Two-electron density-matrix bounds for glyoxylic acid (C₂H₂O₃) with C1–O1 at 2.6 Å, (8e, 8o)

The model geometry is planar Cs, with these bond lengths in Å: C1–O1 1.32; C1–O2 1.20; C1–C2 1.53; C2–O3 1.19; O1–H1 0.97; C2–H2 1.10. Angles: O1–C1–C2 113°, O2–C1–C2 123°, O3–C2–C1 125°, H2–C2–C1 112°, H1–O1–C1 112°. Dihedrals: O1–C1–C2–O3 0°, H1–O1–C1–C2 180°. From there C1–O1 is set to 2.6 Å, the pieces moving rigidly. H is the Coulomb Hamiltonian of 8 electrons in the 8 natural orbitals of a ¹A′ CASSCF/6-31G solution, with 15 inner orbitals (14 a′, 1 a″) kept full. This finite model is defined by its integrals in double precision, and its lower bounds say nothing about the continuum.

Orbitals (Cs labels; main atomic weights):
1 (a′): σ(C2–O3); O3 2p 65%, C2 2p 25%
2 (a″): π(C1–C2, C2–O3); O3 2p 42%, C2 2p 35%
3 (a″): π(C1–O2); O2 2p 52%, C1 2p 24%
4 (a′): σ(C1–O1); O1 2p 55%, C1 2p 26%
5 (a′): σ*(C1–O1); O1 2p 45%, C1 2p 31%
6 (a″): π*(C1–O2, C2–O3); C1 2p 36%, O2 2p 27%, O3 2p 19%
7 (a″): π*(C–O, C–C); C2 2p 41%, C1 2p 26%, O3 2p 21%
8 (a′): σ*(C2–O3); C2 2p 29%, C2 2s 23%, O3 2p 23%, non-valence 11%

The determinant Φ with occupations |22220000⟩ lies at −301.0700 hartree. E is H's lowest singlet eigenvalue, in millihartree (mEh) from there, and −E will be called the correlation energy. How closely does each positivity condition bound E, and what does it forbid?

Energy bounds are rounded outwards (lower ones down, upper ones up). The gaps and percentages that follow come from the printed numbers, and are rounded down where marked ≥.

⟨H⟩ is linear in the one- and two-electron density matrices (the moments), so its minimum under conditions that every state obeys is a lower bound, here certified in interval arithmetic. The minimizing moments are called the optimum. With annihilators a, occupations n = a†a and their total N, ⟨B†B⟩ ≥ 0 for any linear combination B of monomials aa (D), a†a† (Q) or a†a (G). For aaa (T1) or a†aa (T2), the three-electron terms cancel in ⟨B†B + BB†⟩ ≥ 0. The moments are spin-invariant, and obey the sum rules ⟨X(N − 8)⟩ = ⟨XS_z⟩ = 0 for X = 1 or a†a. So the 8 electrons form 10 singlet and 18 triplet pairs, as do the 8 holes. The 580 distinct moments fill blocks of these sizes.
operators | A′ | A″
D, Q, spin 0 | 20 | 16
D, Q, spin 1 | 12 | 16
G, spin 0 | 32 | 32
G, spin 1 | 32 | 32
T1, spin 1/2 | 84 | 84
T1, spin 3/2 | 28 | 28
T2, spin 1/2 | 256 | 256
T2, spin 3/2 | 112 | 112

H couples Φ by V = 223 mEh to a function with occupations |22202000⟩ that lies Δ = 220 above it, so those two alone reach about Δ/2 − √(V² + Δ²/4) = −139. Full CI (900 ¹A′ functions) gives a state Ψ with the leading weights |22220000⟩ 0.654, |22202000⟩ 0.251, |22020200⟩ 0.018, |21120110⟩ 0.016, |22002200⟩ 0.0066, |21102110⟩ 0.0062 and occupations 1.979, 1.927, 1.903, 1.443, 0.557, 0.107, 0.063, 0.021. Ψ proves E ≤ −259.8178 and is numerically exact, so a lower bound's gap to that is its own slack. Among cheaper upper bounds, CISD (81 functions) gives −219, CISDT (289 functions) gives −220 and CISDTQ (611 functions) gives −257.7.

In the ladder, Pauli caps each spin orbital at one electron. An eigenvalue is the least value of a condition's mean square over B with coefficients of norm 1, and the last column has those below −10⁻⁵ of the next two conditions, at each optimum.
conditions | E ≥ | gap | gap over −E | seconds | eigenvalues
D | −5822 | 5562.1822 | 2141% | 0.2 | Q −3.0, G −12
D+Pauli | −4232 | 3972.1822 | 1529% | 0.3 | Q −1.0, G −6.0
DQ | −1602 | 1342.1822 | 517% | 0.3 | G −3.0, T1 −0.50
DG | −268.23 | 8.4122 | 3.2% | 0.5 | Q −0.043, T1 −0.042
DQG | −266.03 | 6.2122 | 2.4% | 0.5 | T1 −0.018, T2 −0.027
DQG+T1 | −262.13 | 2.3122 | 0.89% | 1.2 | T2 −0.0084
DQG+T2 | −260.020 | 0.2022 | 0.078% | 6.2 | T1 −0.00004
DQG+T1+T2 | −260.0104 | 0.1926 | 0.074% | 6.9 | –

D alone lets orbital 1 [σ(C2–O3)] hold 3.82 electrons, and Pauli closes 29% of the D gap.

The D+Pauli optimum violates Q, for example on orbital 1 [σ(C2–O3)]. For B = a†₁↑a†₁↓, B†B = (1−n₁↑)(1−n₁↓) = 1 − n₁↑ − n₁↓ + n₁↑n₁↓ has the mean 0.005 in Ψ, but −0.909 in that optimum. In all, Q closes 66% of the D+Pauli gap. Imposing this inequality alone gives E ≥ −3662, or 22% of the gain from Q.

The DQ optimum violates G, for example on orbitals 2 [π(C1–C2, C2–O3)], 3 [π(C1–O2)], 5 [σ*(C1–O1)] and 8 [σ*(C2–O3)]. Take B₁ = a†₃↓a₅↓ and B₂ = a†₂↑a₈↑.
rounded mean of | Ψ | DQ
B₁†B₁ = (1−n₃↓)n₅↓ = n₅↓ − n₃↓n₅↓ | 0.014 | 0.177
B₂†B₂ = (1−n₂↑)n₈↑ = n₈↑ − n₂↑n₈↑ | 0.002 | 0.165
B₁†B₂ = a†₅↓a₃↓a†₂↑a₈↑ = −a†₂↑a†₅↓a₈↑a₃↓ | 0.000 | −1.508
In the last column the cross term's size exceeds the Cauchy–Schwarz limit √(0.177×0.165) = 0.171. For B = B₁ + B₂, ⟨B†B⟩ = 0.177 + 0.165 − 2×1.508 = −2.674, against 0.016 in Ψ. In all, G closes 99.5% of the DQ gap. Imposing this 2×2 block alone gains next to nothing. All of G on these 4 orbitals gains next to nothing.

The DG optimum violates Q, for example on orbitals 1 [σ(C2–O3)], 4 [σ(C1–O1)] and 5 [σ*(C1–O1)]. Take B₁ = a†₁↑a†₁↓ and B₂ = a†₄↑a†₅↓.
rounded mean of | Ψ | DG
B₁†B₁ = (1−n₁↑)(1−n₁↓) = 1 − n₁↑ − n₁↓ + n₁↑n₁↓ | 0.005 | 0.005
B₂†B₂ = (1−n₄↑)(1−n₅↓) = 1 − n₄↑ − n₅↓ + n₄↑n₅↓ | 0.001 | 0.002
B₁†B₂ = a₁↓a₁↑a†₄↑a†₅↓ = a†₄↑a†₅↓a₁↓a₁↑ | 0.000 | 0.013
In the last column the cross term's size exceeds the Cauchy–Schwarz limit √(0.005×0.002) = 0.003. For B = B₁ − B₂, ⟨B†B⟩ = 0.005 + 0.002 − 2×0.013 = −0.019, against 0.006 in Ψ. In all, Q closes 26% of the DG gap. Imposing this 2×2 block alone gains next to nothing. All of Q on these 3 orbitals gives E ≥ −268.20, or 1.4% of the gain from Q.

The DQG optimum violates T1, for example on orbitals 4 [σ(C1–O1)], 5 [σ*(C1–O1)] and 7 [π*(C–O, C–C)]. Take B₁ = a₇↓a₅↑a₄↑ and B₂ = a₇↑a₅↑a₄↓ (braces are anticommutators).
rounded mean of | Ψ | DQG
{B₁†, B₁} = n₄↑n₅↑n₇↓ + (1−n₄↑)(1−n₅↑)(1−n₇↓) = 1 − n₄↑ − n₅↑ − n₇↓ + n₄↑n₅↑ + n₄↑n₇↓ + n₅↑n₇↓ | 0.0019 | 0.0004
{B₂†, B₂} = n₄↓n₅↑n₇↑ + (1−n₄↓)(1−n₅↑)(1−n₇↑) | 0.0007 | −0.0004
{B₁†, B₂} = [n₅↑ + (1−n₅↑)]a†₄↑a†₇↓a₇↑a₄↓ = a†₄↑a†₇↓a₇↑a₄↓ | −0.0003 | 0.0034
The last column's −0.0004 for B₂ is already impossible, and the cross term makes it worse. For B = B₁ − B₂, ⟨B†B + BB†⟩ = 0.0004 − 0.0004 − 2×0.0034 = −0.0068, against 0.0032 in Ψ. In all, T1 closes 63% of the DQG gap. Imposing this 2×2 block alone gives E ≥ −266.00, or 0.8% of the gain from T1. All of T1 on these 3 orbitals gives E ≥ −265.98, or 1.3% of that gain.

The DQG optimum violates T2, for example on orbitals 3 [π(C1–O2)], 4 [σ(C1–O1)], 5 [σ*(C1–O1)] and 7 [π*(C–O, C–C)]. Take B₁ = a†₄↓a₅↓a₃↑ and B₂ = a†₄↓a₇↓a₄↑.
rounded mean of | Ψ | DQG
{B₁†, B₁} = n₃↑(1−n₄↓)n₅↓ + (1−n₃↑)n₄↓(1−n₅↓) = n₄↓ − n₃↑n₄↓ + n₃↑n₅↓ − n₄↓n₅↓ | 0.2981 | 0.3036
{B₂†, B₂} = n₄↑(1−n₄↓)n₇↓ + (1−n₄↑)n₄↓(1−n₇↓) | 0.0026 | −0.0009
{B₁†, B₂} = [(1−n₄↓) + n₄↓]a†₃↑a†₅↓a₇↓a₄↑ = a†₃↑a†₅↓a₇↓a₄↑ | 0.0130 | 0.0255
The last column's −0.0009 for B₂ is already impossible, and the cross term makes it worse. For B = B₁ − 7B₂, ⟨B†B + BB†⟩ = 0.3036 − 49×0.0009 − 14×0.0255 = −0.0975, against 0.2435 in Ψ. In all, T2 closes 97% of the DQG gap. Imposing this 2×2 block alone gives E ≥ −266.00, or 0.5% of the gain from T2. All of T2 on these 4 orbitals gives E ≥ −265.81, or 3.7% of that gain.

The DQG+T1 optimum violates T2, for example on orbitals 3 [π(C1–O2)], 4 [σ(C1–O1)] and 5 [σ*(C1–O1)]. Take B₁ = a†₄↓a₅↓a₅↑, B₂ = n₃↑a₄↑, B₃ = n₅↑a₄↑ and B₄ = n₅↓a₄↑, with {B₁†, B₂} = 0.
rounded mean of | Ψ | DQG+T1
{B₁†, B₁} = (1−n₄↓)n₅↑n₅↓ + n₄↓(1−n₅↑)(1−n₅↓) = n₄↓ − n₄↓n₅↑ − n₄↓n₅↓ + n₅↑n₅↓ | 0.99543 | 0.99436
{B₂†, B₂} = n₃↑n₄↑ + n₃↑(1−n₄↑) | 0.95148 | 0.94989
{B₃†, B₃} = n₄↑n₅↑ + (1−n₄↑)n₅↑ | 0.27851 | 0.27761
{B₄†, B₄} = n₄↑n₅↓ + (1−n₄↑)n₅↓ | 0.27851 | 0.27761
{B₁†, B₃} = a†₅↑a₅↑a₄↑a†₅↑a†₅↓a₄↓ = −a†₅↑a†₅↓a₄↓a₄↑ | 0.44567 | 0.44471
{B₁†, B₄} = a†₅↓a₅↓a₄↑a†₅↑a†₅↓a₄↓ = −a†₅↑a†₅↓a₄↓a₄↑ | 0.44567 | 0.44471
{B₂†, B₃} = n₃↑n₄↑n₅↑ + n₃↑(1−n₄↑)n₅↑ = n₃↑n₅↑ | 0.26433 | 0.27168
{B₂†, B₄} = n₃↑n₄↑n₅↓ + n₃↑(1−n₄↑)n₅↓ = n₃↑n₅↓ | 0.26533 | 0.27271
{B₃†, B₄} = n₄↑n₅↑n₅↓ + (1−n₄↑)n₅↑n₅↓ = n₅↑n₅↓ | 0.27623 | 0.27490
For B = 5B₁ + 3B₂ − 5B₃ − 6B₄, the last column gives ⟨B†B + BB†⟩ = 25×0.99436 + 9×0.94989 + 25×0.27761 + 36×0.27761 − 50×0.44471 − 60×0.44471 − 30×0.27168 − 36×0.27271 + 60×0.27490 = −0.04984, against 0.50650 in Ψ. In all, T2 closes 92% of the DQG+T1 gap. Imposing this 4×4 block alone gains next to nothing. All of T2 on these 3 orbitals gives E ≥ −262.07, or 2.8% of the gain from T2.

The optima's moments, here and above, are uncertified. In this selection, n with no arrow counts both spins, and S is an orbital's spin.
rounded mean of | Ψ | DQG+T1+T2 | DQG+T1 | DQG | DQ
n₁ | 1.979 | 1.979 | 1.978 | 1.978 | 1.000
n₂ | 1.927 | 1.927 | 1.925 | 1.922 | 1.000
n₃ | 1.903 | 1.903 | 1.900 | 1.893 | 1.000
n₄ | 1.443 | 1.443 | 1.444 | 1.443 | 1.000
n₅ | 0.557 | 0.557 | 0.555 | 0.556 | 1.000
n₆ | 0.107 | 0.107 | 0.112 | 0.119 | 1.000
n₇ | 0.063 | 0.063 | 0.064 | 0.067 | 1.000
n₈ | 0.021 | 0.021 | 0.022 | 0.022 | 1.000
a†₅↑a†₅↓a₄↓a₄↑ | −0.446 | −0.445 | −0.445 | −0.446 | 0.000
a†₆↑a†₆↓a₃↓a₃↑ | −0.152 | −0.153 | −0.156 | −0.170 | 0.000
a†₆↑a†₆↓a₂↓a₂↑ | −0.086 | −0.086 | −0.086 | −0.094 | 0.000
S₆·S₇ | −0.023 | −0.023 | −0.022 | −0.021 | 0.000
S₂·S₃ | −0.018 | −0.018 | −0.017 | −0.013 | 0.000

So −260.0104 ≤ E ≤ −259.8178. CISD provably holds at least 219/266.03 ≥ 82.3% of the correlation energy by DQG, and 219/260.0104 ≥ 84.2% by DQG+T1+T2.